BH₂⁵⁺ as an unsymmetric line: a lower bound from the local energy of a Jastrow function, built term by term from a shortlist

Two electrons move around these fixed nuclei, with positions (x, y, z) in bohr:
  1: charge 5 at (0, 0, 0.003)
  2: charge 1 at (0, 0, 0.803)
  3: charge 1 at (0, 0, −1.117)
E is the ground-state energy. In atomic units, without the constant repulsion between the nuclei, H = −∇²/2 + V, where ∇ acts on the coordinates of both electrons, u is the distance between them, and V is 1/u plus the sum over electrons and nuclei of −(charge)/(distance). Write Δ for ∇².
A variational calculation with many Gaussians gives −26.320, a little above E (computed). The task is to prove a lower bound without a basis set.

Terms that are alike share a coefficient, and are written as sums:
  Σ is over all the nuclei
  Σ_A is over nucleus 1
  Σ_B is over nucleus 2
  Σ_C is over nucleus 3
  Σ_K is over the pair (1, 2), 0.80 apart
  Σ_M is over the pair (2, 3), 1.9 apart
  Σ_T is over the triple (1, 2, 3)
Inside a sum, a, b and d are an electron's distances from the first, second and third nucleus. So |∇a| = 1 and Δa = 2/a, and c = ∇a·∇b is the cosine of the angle between the directions to the two nuclei. Also r² = x² + y² + z². A term for one electron stands for its sum over both.
Terms for both electrons depend on u and, inside a sum, on the electrons' distances a₁ and a₂ from the nucleus, on Hylleraas's coordinates s = a₁ + a₂ and t = a₁ − a₂, and on the scalar product h of their positions measured from it. In those terms p = a₁a₂, and c is instead h/p, the cosine of the angle between the electrons. Then
  |∇s|² = 2, |∇t|² = 2, |∇u|² = 2, |∇h|² = (s² + t²)/2, ∇s·∇t = 0, ∇s·∇u = s(1 − c)/u, ∇s·∇h = sc, ∇t·∇u = t(1 + c)/u, ∇t·∇h = −tc, ∇u·∇h = −u, Δs = 2s/p, Δt = −2t/p, Δu = 4/u, Δh = 0.
They may also use g = Σ(1/(0.03 + a²)), with a subscript for the electron.

The local energy of φ = exp(−S) is
  W = Hφ/φ = V + ΔS/2 − |∇S|²/2.
For any state ψ, integration by parts gives ⟨ψ|H − W|ψ⟩ = ∫|∇ψ − ψ∇φ/φ|²/2 ≥ 0, so E ≥ inf W (Barta's inequality). Here S must be finite inside the region. It may have cusps, but no kink across a surface, which would add a delta function to W. W is concave in the coefficients of S, so optimizing them is a convex problem with one constraint for each configuration, and only a few constraints are active. Adding a multiple of f to S changes W at the rate Δf/2 − ∇S·∇f. It can raise the best bound by at most its coefficient times the sum of these rates, weighted by the active constraints' Lagrange multipliers. Limits are for ε → 0⁺. Where W diverges, the constraint is that its leading coefficient is not negative, and the rates are those of that coefficient. The rates use the printed coefficients. Multipliers and optimized values are only computed. The multipliers add up to 1, apart from those where W diverges, and negligible ones are left out. “Proved” means that W ≥ the bound was verified for all configurations by interval arithmetic on boxes, with 1/r as a coordinate far away, and with each pole bounded through its coefficient. In six dimensions that is costly, so only the last S is proved. To keep it affordable, the optimization holds the coefficient of each pole at a nucleus above 0.06, and that of 1/u above 0.15. The proved bound is rounded down, and the gaps and the final percentage come from the printed energies.

Start with S = α Σ_A(a) + β Σ_B(a) + γ Σ_C(a), a product of orbitals on all the nuclei. W's poles at the nuclei must not be negative, so α ≥ 5, β ≥ 1 and γ ≥ 1. But far away all the ∇a are parallel, so |∇S|² tends to at least 98, and the best bound is only −49. S needs each cusp only near its own nucleus.

The first new term comes from a scan of logarithms and reciprocals of sums over the nuclei, with constants sized from the charges and the variational calculation. Every candidate in turn is added, with all the coefficients roughly optimized, and one is picked by how much of the gap to the computed E it closes, with a penalty for its length. The other candidates shown are sampled afterwards, favouring those that gain, but leaving out any that beat it or nearly tie.

Round 1. About 170 candidates are tried for a term δf, including these:
  f = ln(Σ(exp(−2.5a))), for which, with m for the sum, ∇m = Σ((−2.5 exp(−2.5a))∇a), Δm = Σ((6.25 − 5/a) exp(−2.5a)) and Δf = Δm/m − |∇m|²/m².
  f = ln(Σ(1/(1 + a))), for which, with m for the sum, ∇m = Σ((−1/(1 + a)²)∇a), Δm = Σ(2/(1 + a)³ − 2/(a(1 + a)²)) and Δf = Δm/m − |∇m|²/m².
  f = ln(Σ(exp(−5a))), for which, with m for the sum, ∇m = Σ((−5 exp(−5a))∇a), Δm = Σ((25 − 10/a) exp(−5a)) and Δf = Δm/m − |∇m|²/m².
  f = 1/Σ(1/(1 + a)), for which, with m for the sum, ∇m = Σ((−1/(1 + a)²)∇a), Δm = Σ(2/(1 + a)³ − 2/(a(1 + a)²)) and Δf = 2|∇m|²/m³ − Δm/m².
  f = ln(0.2 Σ_A(exp(−10a)) + Σ_B(exp(−10a)) + Σ_C(exp(−10a))).
With all the coefficients optimized again:
  f | best δ | bound
  ln(Σ(exp(−2.5a))) | −0.64 | −28.2
  ln(Σ(1/(1 + a))) | −3.5 | −29.2
  ln(Σ(exp(−5a))) | −0.22 | −28.7
  1/Σ(1/(1 + a)) | 6.1 | −28.5
  ln(0.2 Σ_A(exp(−10a)) + Σ_B(exp(−10a)) + Σ_C(exp(−10a))) | −0.092 | −31.1
Keep ln(Σ(exp(−2.5a))), so that S = α Σ_A(a) + β Σ_B(a) + γ Σ_C(a) + δ ln(Σ(exp(−2.5a))).
Refined further, the optimum has δ ≈ −0.641, γ ≈ −0.293, β ≈ −0.341 and α ≈ 3.72, and before rounding gives inf W ≈ −28.21 (computed), which leaves a gap of 1.9 to the computed E.
At the optimum, the active constraints are:
  (1) electron 1 at (0.207, 0, 0.048), 0.21 from nucleus 1; electron 2 at (−0.316, 0, −0.102), 0.33 from nucleus 1; u ≈ 0.54: multiplier 1
  (2) electron 1 at (ε, 0, 0.003), on nucleus 1; electron 2 at (4.4, 0, 0.7), 4.4 from nucleus 2; u ≈ 4.5: εW → α − 2.09δ − 5 (to three digits), multiplier 1.9
  (3) electron 1 at (ε, 0, 0.803), on nucleus 2; electron 2 at (0.04, 0, −0.23), 0.24 from nucleus 1; u ≈ 1.0: εW → β − 2.19δ − 1 (to three digits), multiplier 0.81

Later terms often gain nothing until others are there, so a larger search, which is not shown, first makes a shortlist. From about 320 simple terms, sized in the same way, it adds many to S, picking each to reduce the mean square of W's shortfall below a goal near the computed E. It then drops the least useful of them until nine are left, and repeats the adding and dropping twice more.
The later rounds go back to the S of round 1, and only decide in what order to add these terms, and when to stop. Each optimizes roughly with every unused one, then fully with the three that look best, and keeps the best of those. Their pairs are tried too, and the best pair is kept instead if it does clearly better and none of the three gains much alone. Only then are the pairs shown, without near-ties. A few other terms are drawn at random for comparison. They are never kept, and are left out if they nearly tie with the best of the three, or beat it.

Round 2. The shortlist has nine candidates for a term ηf, and these look best:
  f = u/(0.3 + u), Δf = 4/(u(0.3 + u)) − 8/(0.3 + u)² + 4u/(0.3 + u)³.
  f = Σ_A(u/(1 + s)), Δf = Σ_A(4/(u(1 + s)) − 2s(1 − c)/(u(1 + s)²) − 2su/(p(1 + s)²) + 4u/(1 + s)³).
  f = u/(0.5 + u), Δf = 4/(u(0.5 + u)) − 8/(0.5 + u)² + 4u/(0.5 + u)³.
Others, for comparison:
  f = Σ_K((a − b)²), Δf = Σ_K(12 − 4a/b − 4b/a − 4c).
  f = Σ_T(ln(a² + b² + d²)).
With all the coefficients optimized again:
  f | rates at (1), (2), (3) | weighted sum | best η | bound
  u/(0.3 + u) | −3.5, 0, 0 | −3.5 | −0.13 | −27.79
  Σ_A(u/(1 + s)) | −4.0, −0.15, 0 | −4.3 | −0.15 | −27.71
  u/(0.5 + u) | −3.6, 0, 0 | −3.6 | −0.21 | −27.55
  Σ_K((a − b)²) | 3.7, −1.6, −1.6 | −0.64 | no gain (meaning under about 1% of what is left to gain)
  Σ_T(ln(a² + b² + d²)) | 0.58, 0, 0 | 0.58 | 0.066 | −28.20
Keep u/(0.5 + u), so that S = α Σ_A(a) + β Σ_B(a) + γ Σ_C(a) + δ ln(Σ(exp(−2.5a))) + ηu/(0.5 + u).
Refined further, the optimum has η ≈ −0.213, δ ≈ −0.67, γ ≈ −0.356, β ≈ −0.405 and α ≈ 3.69, and before rounding gives inf W ≈ −27.55 (computed), which leaves a gap of 1.2.
At the optimum, the active constraints are:
  (1) electron 1 at (0.1, 0, −0.02), 0.10 from nucleus 1; electron 2 at (0.55, 0, −0.13), 0.57 from nucleus 1; u ≈ 0.46: multiplier 0.4
  (2) electron 1 at (−0.14, 0, 0.13), 0.19 from nucleus 1; electron 2 at (0.31, 0, −0.2), 0.37 from nucleus 1; u ≈ 0.56: multiplier 0.33
  (3) electron 1 at (0.05, 0, 0.1), 0.11 from nucleus 1; electron 2 at (0.61, 0, −0.07), 0.61 from nucleus 1; u ≈ 0.59: multiplier 0.14
  (4) electron 1 at (0.3, 0, −0.07), 0.31 from nucleus 1; electron 2 at (−0.3, 0, −0.07), 0.31 from nucleus 1; u ≈ 0.60: multiplier 0.13
  (5) electron 1 at (ε, 0, 0.803), on nucleus 2; electron 2 at (0.04, 0, −0.23), 0.24 from nucleus 1; u ≈ 1.0: εW → β − 2.19δ − 1 (to three digits), multiplier 0.7
  (6) electron 1 at (0.03, 0, 0.12), 0.12 from nucleus 1; electron 2 at (0.03 + 0.8ε, −0.6ε, 0.12 + 0.2ε), 0.12 from nucleus 1; u → 0: εW → 3.92η + 0.981 (to three digits), multiplier 0.28

Round 3. The shortlist has eight candidates for a term ζf, and these look best:
  f = ln(30 Σ_A(exp(−5a)) + Σ_B(exp(−5a)) + Σ_C(exp(−5a))).
  f = Σ_K(1/(0.02 + ab)), Δf = Σ_K(−2a/(b(0.02 + ab)²) − 2b/(a(0.02 + ab)²) − 2c/(0.02 + ab)² + 2a²/(0.02 + ab)³ + 2b²/(0.02 + ab)³ + 4abc/(0.02 + ab)³).
  f = Σ_A(t²/((0.5 + s)(0.5 + u))).
Others, for comparison:
  f = Σ_B(t²/((0.3 + s)²(0.3 + u))).
  f = Σ_B(t²u/(1 + s)²), Δf = Σ_B(4t²(2 + c)/(u(1 + s)²) + 4u/(1 + s)² − 4t²u/(p(1 + s)²) + 4st²(c − 1)/(u(1 + s)³) − 4st²u/(p(1 + s)³) + 12t²u/(1 + s)⁴).
  f = ln(Σ_A(exp(−6a)) + Σ_B(exp(−6a)) + 5 Σ_C(exp(−6a))).
With all the coefficients optimized again:
  f | rates at (1), (2), (3), (4), (5), (6) | weighted sum | best ζ | bound
  ln(30 Σ_A(exp(−5a)) + Σ_B(exp(−5a)) + Σ_C(exp(−5a))) | −9.0, 6.7, −6.6, 15, −3.2, 0 | −2.6 | −0.16 | −27.32
  Σ_K(1/(0.02 + ab)) | 300, 120, 130, 120, −2000, 0 | −1200 | −0.000042 | −27.50
  Σ_A(t²/((0.5 + s)(0.5 + u))) | −6.6, 1.3, −4.3, 1.6, 0, 0 | −2.6 | −0.018 | −27.51
  Σ_B(t²/((0.3 + s)²(0.3 + u))) | 0.14, −0.64, −1.1, 0.48, −1.5, 0 | −1.3 | no gain
  Σ_B(t²u/(1 + s)²) | 0.17, −0.18, −0.18, 0.15, −0.78, 0 | −0.54 | no gain
  ln(Σ_A(exp(−6a)) + Σ_B(exp(−6a)) + 5 Σ_C(exp(−6a))) | −8.0, 12, −4.8, 21, −6.0, 0 | −1.4 | no gain
Keep ln(30 Σ_A(exp(−5a)) + Σ_B(exp(−5a)) + Σ_C(exp(−5a))), so that S = α Σ_A(a) + β Σ_B(a) + γ Σ_C(a) + δ ln(Σ(exp(−2.5a))) + ηu/(0.5 + u) + ζ ln(30 Σ_A(exp(−5a)) + Σ_B(exp(−5a)) + Σ_C(exp(−5a))).
Refined further, the optimum has ζ ≈ −0.16, η ≈ −0.213, δ ≈ −0.36, γ ≈ −0.224, β ≈ −0.243 and α ≈ 3.51, and before rounding gives inf W ≈ −27.33 (computed), which leaves a gap of 1.0.
At the optimum, the active constraints are:
  (1) electron 1 at (0.08, 0, −0.08), 0.12 from nucleus 1; electron 2 at (0.71, 0, −0.22), 0.74 from nucleus 1; u ≈ 0.65: multiplier 0.36
  (2) electron 1 at (0.03, 0, 0.13), 0.13 from nucleus 1; electron 2 at (0.8, 0, −0.1), 0.81 from nucleus 1; u ≈ 0.80: multiplier 0.33
  (3) electron 1 at (0, 0, 0.25), 0.25 from nucleus 1; electron 2 at (0.01, 0, −0.33), 0.33 from nucleus 1; u ≈ 0.58: multiplier 0.31
  (4) electron 1 at (ε, 0, 0.003), on nucleus 1; electron 2 at (0.2, 0, −0.31), 0.37 from nucleus 1; u ≈ 0.37: εW → α − 2.09δ − 5ζ − 5 (to three digits), multiplier 0.84
  (5) electron 1 at (0.03, 0, 0.12), 0.12 from nucleus 1; electron 2 at (0.03 + 0.8ε, −0.6ε, 0.12 + 0.2ε), 0.12 from nucleus 1; u → 0: εW → 3.92η + 0.981 (to three digits), multiplier 0.33
  (6) electron 1 at (ε, 0, 0.803), on nucleus 2; electron 2 at (0.04, 0, −0.23), 0.24 from nucleus 1; u ≈ 1.0: εW → β − 2.19δ − 3.23ζ − 1 (to three digits), multiplier 0.033

Round 4. The shortlist has seven candidates for a term κf, and these look best:
  f = u/(0.3 + u).
  f = Σ_A(t²/((0.5 + s)(0.5 + u))).
  f = Σ_A(t²/(0.5 + s + u)), Δf = Σ_A(4/(0.5 + s + u) − 4t²/(p(0.5 + s + u)) − 4t²(2 + c)/(u(0.5 + s + u)²) − 2st²/(p(0.5 + s + u)²) + 4st²(1 − c)/(u(0.5 + s + u)³) + 8t²/(0.5 + s + u)³).
Others, for comparison:
  f = Σ_K(a/(0.2 + b)), Δf = Σ_K(2/(a(0.2 + b)) − 2a/(b(0.2 + b)²) − 2c/(0.2 + b)² + 2a/(0.2 + b)³).
  f = Σ_C(√(0.05 + a²)), Δf = Σ_C(3/√(0.05 + a²) − a²/((0.05 + a²)√(0.05 + a²))).
  f = ln(5 Σ_A(exp(−6a)) + Σ_B(exp(−6a)) + Σ_C(exp(−6a))).
With all the coefficients optimized again:
  f | rates at (1), (2), (3), (4), (5), (6) | weighted sum | best κ | bound
  u/(0.3 + u) | 0.19, −1.0, −3.1, 0, 6.5, 0 | 0.92 | 0.081 | −27.29
  Σ_A(t²/((0.5 + s)(0.5 + u))) | −5.6, −2.8, 1.6, −1.2, 0, 0 | −3.5 | −0.014 | −27.31
  Σ_A(t²/(0.5 + s + u)) | −4.0, −2.6, 1.1, −0.69, 0, 0 | −2.5 | −0.019 | −27.31
  Σ_K(a/(0.2 + b)) | 1.6, 2.1, −2.1, 1.0, 0, −20 | 0.80 | 0.052 | −27.30
  Σ_C(√(0.05 + a²)) | 3.46, −5.47, 2.00, 0, 0, 0 | 0.061 | no gain
  ln(5 Σ_A(exp(−6a)) + Σ_B(exp(−6a)) + Σ_C(exp(−6a))) | −1.07, 4.68, 14.6, −5.99, 0, −5.76 | 0.46 | 0.046 | −27.30
Some pairs, as κf + νg:
  f | g | best κ, ν | bound
  u/(0.3 + u) | Σ_A(t²/(0.5 + s + u)) | 0.18, −0.13 | −27.13
  Σ_A(t²/(0.5 + s + u)) | Σ_A(t²/((0.5 + s)(0.5 + u))) | −0.055, 0.027 | −27.30
  u/(0.3 + u) | Σ_A(t²/((0.5 + s)(0.5 + u))) | 0.39, −0.15 | −27.10
Keep u/(0.3 + u) and Σ_A(t²/((0.5 + s)(0.5 + u))), so that S = α Σ_A(a) + β Σ_B(a) + γ Σ_C(a) + δ ln(Σ(exp(−2.5a))) + ηu/(0.5 + u) + ζ ln(30 Σ_A(exp(−5a)) + Σ_B(exp(−5a)) + Σ_C(exp(−5a))) + κu/(0.3 + u) + ν Σ_A(t²/((0.5 + s)(0.5 + u))).
Refined further, the optimum has ν ≈ −0.15, κ ≈ 0.391, ζ ≈ −0.149, η ≈ −0.706, δ ≈ −0.373, γ ≈ −0.204, β ≈ −0.237 and α ≈ 3.54, and before rounding gives inf W ≈ −27.1 (computed), which leaves a gap of 0.78.
At the optimum, the active constraints are:
  (1) electron 1 at (−0.07, 0, 0.2), 0.21 from nucleus 1; electron 2 at (0.7, 0, −0.15), 0.72 from nucleus 1; u ≈ 0.85: multiplier 0.51
  (2) electron 1 at (0.12, 0, −0.12), 0.17 from nucleus 1; electron 2 at (0.37, 0, −0.26), 0.45 from nucleus 1; u ≈ 0.29: multiplier 0.35
  (3) electron 1 at (0, 0, 0.24), 0.24 from nucleus 1; electron 2 at (0, 0, −0.3), 0.30 from nucleus 1; u ≈ 0.54: multiplier 0.14
  (4) electron 1 at (ε, 0, 0.003), on nucleus 1; electron 2 at (1/ε, 0, −0.1/ε), far away: εW → α − 2.09δ − 5ζ − 5 (to three digits), multiplier 2.5
  (5) electron 1 at (ε, 0, 0.803), on nucleus 2; electron 2 at (0.04, 0, −0.23), 0.24 from nucleus 1; u ≈ 1.0: εW → β − 2.19δ − 3.23ζ − 1 (to three digits), multiplier 0.032

Round 5. The shortlist has five candidates for a term τf, and these look best:
  f = Σ_K(1/(0.02 + ab)).
  f = Σ_A(t²/(1 + s)³), Δf = Σ_A(4/(1 + s)³ − 4t²/(p(1 + s)³) − 6st²/(p(1 + s)⁴) + 24t²/(1 + s)⁵).
  f = Σ_A(u/(1 + s)).
Others, for comparison:
  f = ln(Σ_A(exp(−5a)) + 0.1 Σ_B(exp(−5a)) + Σ_C(exp(−5a))).
  f = ln(Σ_A(exp(−5a)) + 0.5 Σ_B(exp(−5a)) + Σ_C(exp(−5a))).
With all the coefficients optimized again:
  f | rates at (1), (2), (3), (4), (5) | weighted sum | best τ | bound
  Σ_K(1/(0.02 + ab)) | 54, 200, 73, −2000, −2000 | −5000 | −0.000083 | −26.94
  Σ_A(t²/(1 + s)³) | 0.12, 0.24, 0.52, 0, 0 | 0.22 | 0.80 | −26.99
  Σ_A(u/(1 + s)) | −2.32, 4.97, −3.73, 0, 0 | 0.034 | no gain
  ln(Σ_A(exp(−5a)) + 0.1 Σ_B(exp(−5a)) + Σ_C(exp(−5a))) | 17, 9.9, 9.5, −5.0, −4.2 | 0.83 | 0.069 | −27.05
  ln(Σ_A(exp(−5a)) + 0.5 Σ_B(exp(−5a)) + Σ_C(exp(−5a))) | 18, 10, 10, −4.9, −4.8 | 1.7 | 0.056 | −27.03
Keep Σ_K(1/(0.02 + ab)), so that S = α Σ_A(a) + β Σ_B(a) + γ Σ_C(a) + δ ln(Σ(exp(−2.5a))) + ηu/(0.5 + u) + ζ ln(30 Σ_A(exp(−5a)) + Σ_B(exp(−5a)) + Σ_C(exp(−5a))) + κu/(0.3 + u) + ν Σ_A(t²/((0.5 + s)(0.5 + u))) + τ Σ_K(1/(0.02 + ab)).
Refined further, the optimum has τ ≈ −0.0000784, ν ≈ −0.168, κ ≈ 0.429, ζ ≈ −0.154, η ≈ −0.737, δ ≈ −0.304, γ ≈ −0.157, β ≈ −0.176 and α ≈ 3.58, and before rounding gives inf W ≈ −26.94 (computed), which leaves a gap of 0.62.
At the optimum, the active constraints are:
  (1) electron 1 at (−0.08, 0, 0.18), 0.19 from nucleus 1; electron 2 at (0.91, 0, −0.15), 0.92 from nucleus 1; u ≈ 1.0: multiplier 0.332
  (2) electron 1 at (0.07, 0, −0.12), 0.14 from nucleus 1; electron 2 at (0.25, 0, −0.31), 0.40 from nucleus 1; u ≈ 0.26: multiplier 0.27
  (3) electron 1 at (0, 0, 0.24), 0.24 from nucleus 1; electron 2 at (0, 0, −0.29), 0.29 from nucleus 1; u ≈ 0.53: multiplier 0.26
  (4) electron 1 at (0, 0, 0.05), 0.047 from nucleus 1; electron 2 at (0.3/ε, 0, −0.9/ε), far away: multiplier 0.13
  (5) electron 1 at (0.07, 0, 0.12), 0.14 from nucleus 1; electron 2 at (0.26, 0, 0.27), 0.37 from nucleus 1; u ≈ 0.24: multiplier 0.006
  (6) electron 1 at (0, 0, 0.85), 0.047 from nucleus 2; electron 2 at (0, 0, −0.22), 0.22 from nucleus 1; u ≈ 1.1: multiplier 0.002

Round 6. The shortlist has four candidates for a term ξf, and these look best:
  f = Σ_A(ln(0.2 + s + u)), Δf = Σ_A(4/(u(0.2 + s + u)) + 2s/(p(0.2 + s + u)) − 4/(0.2 + s + u)² − 2s(1 − c)/(u(0.2 + s + u)²)).
  f = Σ_A(t²/(1 + s)³).
  f = Σ_A(t²/(0.5 + s + u)).
Another, for comparison:
  f = g₁g₂.
With all the coefficients optimized again:
  f | rates at (1), (2), (3), (4), (5), (6) | weighted sum | best ξ | bound
  Σ_A(ln(0.2 + s + u)) | −4.6, 6.1, −8.0, 0, 7.5, −5.7 | −1.9 | −0.038 | −26.88
  Σ_A(t²/(1 + s)³) | 0.026, 0.11, 0.54, 0, 0.12, 0.17 | 0.18 | 0.76 | −26.85
  Σ_A(t²/(0.5 + s + u)) | −0.53, −0.76, 1.2, −22, −0.65, 0.13 | −2.9 | −0.21 | −26.78
  g₁g₂ | 820, 2700, 5100, 0, 2400, −23000 | 2300 | 0.000012 | −26.92
Keep Σ_A(t²/(0.5 + s + u)), so that S = α Σ_A(a) + β Σ_B(a) + γ Σ_C(a) + δ ln(Σ(exp(−2.5a))) + ηu/(0.5 + u) + ζ ln(30 Σ_A(exp(−5a)) + Σ_B(exp(−5a)) + Σ_C(exp(−5a))) + κu/(0.3 + u) + ν Σ_A(t²/((0.5 + s)(0.5 + u))) + τ Σ_K(1/(0.02 + ab)) + ξ Σ_A(t²/(0.5 + s + u)).
Refined further, the optimum has ξ ≈ −0.213, τ ≈ −0.0000808, ν ≈ −0.0482, κ ≈ 0.364, ζ ≈ −0.194, η ≈ −0.637, δ ≈ −0.207, γ ≈ −0.0785, β ≈ −0.0795 and α ≈ 3.49, and before rounding gives inf W ≈ −26.78 (computed), which leaves a gap of 0.46.
At the optimum, the active constraints with the largest multipliers are:
  (1) electron 1 at (−0.19, 0, 0.14), 0.23 from nucleus 1; electron 2 at (0.73, 0, −0.21), 0.76 from nucleus 1; u ≈ 0.98: multiplier 0.568
  (2) electron 1 at (0, 0, −0.09), 0.093 from nucleus 1; electron 2 at (0.01, 0, −0.33), 0.33 from nucleus 1; u ≈ 0.24: multiplier 0.17
  (3) electron 1 at (0.11, 0, 0.28), 0.30 from nucleus 1; electron 2 at (−0.09, 0, −0.28), 0.30 from nucleus 1; u ≈ 0.59: multiplier 0.1
  (4) electron 1 at (0, 0, −0.07), 0.073 from nucleus 1; electron 2 at (0, 0, 0.08), 0.077 from nucleus 1; u ≈ 0.15: multiplier 0.09

Round 7. The shortlist has three candidates for a term θf:
  f = Σ_A(ln(0.2 + s + u)).
  f = Σ_A(t²/(1 + s)³).
  f = Σ_A(u/(1 + s)).
Others, for comparison:
  f = Σ_T(abd/(a + b + d)³).
  f = ln(0.1 Σ_A(exp(−10a)) + Σ_B(exp(−10a)) + Σ_C(exp(−10a))).
  f = ln(Σ_A(exp(−6a)) + Σ_B(exp(−6a)) + 30 Σ_C(exp(−6a))).
With all the coefficients optimized again:
  f | best θ | bound
  Σ_A(ln(0.2 + s + u)) | 0.054 | −26.74
  Σ_A(t²/(1 + s)³) | 1.1 | −26.65
  Σ_A(u/(1 + s)) | −0.094 | −26.73
  Σ_T(abd/(a + b + d)³) | 0.49 | −26.76
  ln(0.1 Σ_A(exp(−10a)) + Σ_B(exp(−10a)) + Σ_C(exp(−10a))) | 0.00095 | −26.77
  ln(Σ_A(exp(−6a)) + Σ_B(exp(−6a)) + 30 Σ_C(exp(−6a))) | no gain
Keep Σ_A(t²/(1 + s)³), so that S = α Σ_A(a) + β Σ_B(a) + γ Σ_C(a) + δ ln(Σ(exp(−2.5a))) + ηu/(0.5 + u) + ζ ln(30 Σ_A(exp(−5a)) + Σ_B(exp(−5a)) + Σ_C(exp(−5a))) + κu/(0.3 + u) + ν Σ_A(t²/((0.5 + s)(0.5 + u))) + τ Σ_K(1/(0.02 + ab)) + ξ Σ_A(t²/(0.5 + s + u)) + θ Σ_A(t²/(1 + s)³).
Refined further, the optimum has θ ≈ 1.09, ξ ≈ −0.345, τ ≈ −0.0000706, ν ≈ −0.229, κ ≈ 0.454, ζ ≈ −0.191, η ≈ −0.777, δ ≈ −0.222, γ ≈ −0.103, β ≈ −0.105 and α ≈ 3.5, and before rounding gives inf W ≈ −26.65 (computed), which leaves a gap of 0.33.
At the optimum, the active constraints with the largest multipliers are:
  (1) electron 1 at (−0.13, 0, 0.16), 0.20 from nucleus 1; electron 2 at (0.6, 0, −0.28), 0.66 from nucleus 1; u ≈ 0.85: multiplier 0.559
  (2) electron 1 at (0.07, 0, −0.084), 0.11 from nucleus 1; electron 2 at (−0.069, 0, −0.235), 0.25 from nucleus 1; u ≈ 0.21: multiplier 0.12
  (3) electron 1 at (0.046, 0, −0.044), 0.066 from nucleus 1; electron 2 at (−0.045, 0, −0.209), 0.22 from nucleus 1; u ≈ 0.19: multiplier 0.1
  (4) electron 1 at (0.077, 0, 0.075), 0.11 from nucleus 1; electron 2 at (−0.052, 0.001, 0.228), 0.23 from nucleus 1; u ≈ 0.20: multiplier 0.1

Round 8. The shortlist has two candidates for a term ωf:
  f = Σ_A(ln(0.2 + s + u)).
  f = Σ_A(u/(1 + s)).
Others, for comparison:
  f = ln(Σ(exp(−10a))), for which, with m for the sum, ∇m = Σ((−10 exp(−10a))∇a), Δm = Σ((100 − 20/a) exp(−10a)) and Δf = Δm/m − |∇m|²/m².
  f = Σ_M(ln(0.02 + (a − b)²)), Δf = Σ_M(4(a − b)/(a(0.02 + (a − b)²)) − 4(a − b)/(b(0.02 + (a − b)²)) + 4(1 − c)/(0.02 + (a − b)²) + 8(a − b)²(c − 1)/(0.02 + (a − b)²)²).
With all the coefficients optimized again:
  f | best ω | bound
  Σ_A(ln(0.2 + s + u)) | 0.046 | −26.63
  Σ_A(u/(1 + s)) | −0.16 | −26.57
  ln(Σ(exp(−10a))) | no gain
  Σ_M(ln(0.02 + (a − b)²)) | no gain
Keep Σ_A(u/(1 + s)), so that S = α Σ_A(a) + β Σ_B(a) + γ Σ_C(a) + δ ln(Σ(exp(−2.5a))) + ηu/(0.5 + u) + ζ ln(30 Σ_A(exp(−5a)) + Σ_B(exp(−5a)) + Σ_C(exp(−5a))) + κu/(0.3 + u) + ν Σ_A(t²/((0.5 + s)(0.5 + u))) + τ Σ_K(1/(0.02 + ab)) + ξ Σ_A(t²/(0.5 + s + u)) + θ Σ_A(t²/(1 + s)³) + ω Σ_A(u/(1 + s)).
Refined further, the optimum has ω ≈ −0.16, θ ≈ 1.21, ξ ≈ −0.256, τ ≈ −0.0000843, ν ≈ −0.322, κ ≈ 0.209, ζ ≈ −0.194, η ≈ −0.38, δ ≈ −0.205, γ ≈ −0.0754, β ≈ −0.0758 and α ≈ 3.49, and before rounding gives inf W ≈ −26.574 (computed), which leaves a gap of 0.25.
At the optimum, the active constraints with the largest multipliers are:
  (1) electron 1 at (−0.07, 0, −0.22), 0.23 from nucleus 1; electron 2 at (0.66, 0, −0.04), 0.66 from nucleus 1; u ≈ 0.75: multiplier 0.278
  (2) electron 1 at (0.11, 0, 0.15), 0.18 from nucleus 1; electron 2 at (−0.14, 0, 0.24), 0.28 from nucleus 1; u ≈ 0.27: multiplier 0.21
  (3) electron 1 at (0.14, 0, 0.19), 0.23 from nucleus 1; electron 2 at (0.38, 0, −0.24), 0.45 from nucleus 1; u ≈ 0.49: multiplier 0.18
  (4) electron 1 at (−0.1, 0, 0.17), 0.19 from nucleus 1; electron 2 at (0.74, 0, −0.18), 0.76 from nucleus 1; u ≈ 0.91: multiplier 0.14

Round 9. The shortlist has one candidate for a term σf:
  f = Σ_A(ln(0.2 + s + u)).
Others, for comparison:
  f = Σ(1/((0.1 + a₁²)(0.1 + a₂²))).
  f = Σ_M(a/(a + b)), Δf = Σ_M(2/(a(a + b)) − 2(2 + c)/(a + b)² − 2a/(b(a + b)²) + 4a(1 + c)/(a + b)³).
  f = Σ_B(t²/((0.3 + s)²(0.3 + u))).
  f = ln(0.03 Σ_A(exp(−6a)) + Σ_B(exp(−6a)) + Σ_C(exp(−6a))).
With all the coefficients optimized again:
  f | best σ | bound
  Σ_A(ln(0.2 + s + u)) | 0.054 | −26.517
  Σ(1/((0.1 + a₁²)(0.1 + a₂²))) | no gain
  Σ_M(a/(a + b)) | no gain
  Σ_B(t²/((0.3 + s)²(0.3 + u))) | no gain
  ln(0.03 Σ_A(exp(−6a)) + Σ_B(exp(−6a)) + Σ_C(exp(−6a))) | no gain
Keep Σ_A(ln(0.2 + s + u)), so that S = α Σ_A(a) + β Σ_B(a) + γ Σ_C(a) + δ ln(Σ(exp(−2.5a))) + ηu/(0.5 + u) + ζ ln(30 Σ_A(exp(−5a)) + Σ_B(exp(−5a)) + Σ_C(exp(−5a))) + κu/(0.3 + u) + ν Σ_A(t²/((0.5 + s)(0.5 + u))) + τ Σ_K(1/(0.02 + ab)) + ξ Σ_A(t²/(0.5 + s + u)) + θ Σ_A(t²/(1 + s)³) + ω Σ_A(u/(1 + s)) + σ Σ_A(ln(0.2 + s + u)).
Refined further, the optimum has σ ≈ 0.054, ω ≈ −0.201, θ ≈ 1.12, ξ ≈ −0.382, τ ≈ −0.0000322, ν ≈ −0.243, κ ≈ 0.0387, ζ ≈ −0.192, η ≈ −0.248, δ ≈ −0.194, γ ≈ −0.0418, β ≈ −0.0396 and α ≈ 3.44, and before rounding gives inf W ≈ −26.517 (computed), which leaves a gap of 0.20.

With the coefficients rounded one at a time, optimizing the rest again, and with room left for the interval arithmetic,
  S = 3.406 Σ_A(a) − 0.039 Σ_B(a) − 0.04 Σ_C(a) − 0.191 ln(Σ(exp(−2.5a))) − 0.24u/(0.5 + u) − 0.2 ln(30 Σ_A(exp(−5a)) + Σ_B(exp(−5a)) + Σ_C(exp(−5a))) + 0.04u/(0.3 + u) − 0.25 Σ_A(t²/((0.5 + s)(0.5 + u))) − 0.00003 Σ_K(1/(0.02 + ab)) − 0.37 Σ_A(t²/(0.5 + s + u)) + 1.1 Σ_A(t²/(1 + s)³) − 0.2 Σ_A(u/(1 + s)) + 0.05 Σ_A(ln(0.2 + s + u))
is proved to give E ≥ −26.54. Without the electrons' repulsion the energy would be −29.29 (computed), so the bound recovers about 93% of what the repulsion adds.